Three proposed lower bounds for Pd³⁵⁺

In atomic units and in the continuum, eleven electrons around a fixed charge 46 have H = Σ (pᵢ²/2 − 46/rᵢ) + Σ 1/rᵢⱼ, with 55 pairs. E is the lowest energy.
Test these claims.
(a) The shells hold 2, 8, 1. Each electron is screened by those in lower shells and by half of the others in its own, so E ≥ −2·45.5²/2 − 8·40.5²/8 − 1·36²/18.
(b) The shells up to n hold about 2n³/3 electrons and each full one binds by 46², so E ≥ −46²·16.5^(1/3).
(c) Two electrons in the bare 1s orbital repel by at least 736/35, from ⟨r₁₂⟩ = 35/736. Adding that to the bare shells, E ≥ −1058·(2 + 8/4 + 1/9) + 736/35.

Final and intermediate bounds are rounded outwards (lower ones down, upper ones up). Gaps come from the printed bounds.

1. A trial state. For this bound, take the filling 1s² 2p⁶ 2s² 3s¹, which needn't be the atom's own. Average over determinants and drop exchange. By Newton's theorem each pair repels by at most ⟨1/r⟩ of its later member, so each subshell sees a point charge Z* and can be hydrogenic. Within a nodeless one there is a further factor 1 − C(4n, 2n)/16ⁿ, at most 5/8 for 1s and 0.73 for 2p. Some combination of hydrogenic 1s, 2s and 3s is orthogonal to the 1s and 2s already chosen, and serves as 3s with energy at most −Z*²/18; likewise for 2s.
1s²: Z* = 46 − 5/16 = 45.6875, energy −2·45.6875²/2 ≤ −2087.3
2p⁶: Z* = 46 − 2 − 2.5·0.73 = 42.175, energy −6·42.175²/8 ≤ −1334.0
2s²: Z* = 46 − 8 − 0.5 = 37.5, energy −2·37.5²/8 ≤ −351.5
3s¹: Z* = 46 − 10 = 36, energy −36²/18 = −72
The sum gives E ≤ −3844.8.

2. A bound that holds. Without repulsion the levels −1058/n² fill as 2, 8, 1, so E ≥ −1058·(2 + 8/4 + 1/9) = −39146/9 ≥ −4349.6.

3. The claims.
(a) comes to −3782.5, and is false: the trial state lies at least 62.3 below it. Newton's theorem makes that the most screening, not the least, so the number is an upper bound.
(b) comes to −5387.0 (rounded down), and is sound. The shells up to n hold n(n + 1)(2n + 1)/3, which is more, so the estimate errs on the safe side: exact filling gives −1058·(2 + 8/4 + 1/9) ≥ −4349.6.
(c) comes to −4328.6 (rounded down), and is sound. Bazley's projection gives Σ 1/rᵢⱼ ≥ (736/35)n↑n↓ for the 1s occupations, and avoiding it by a move to n = 3 costs 8464/9.

Result: −4328.6 ≤ E ≤ −3844.8. Relative to the trial state's total binding, 3844.8, the gaps are 13.1% (no repulsion), 40.1% (claim (b)) and 12.6% (claim (c)).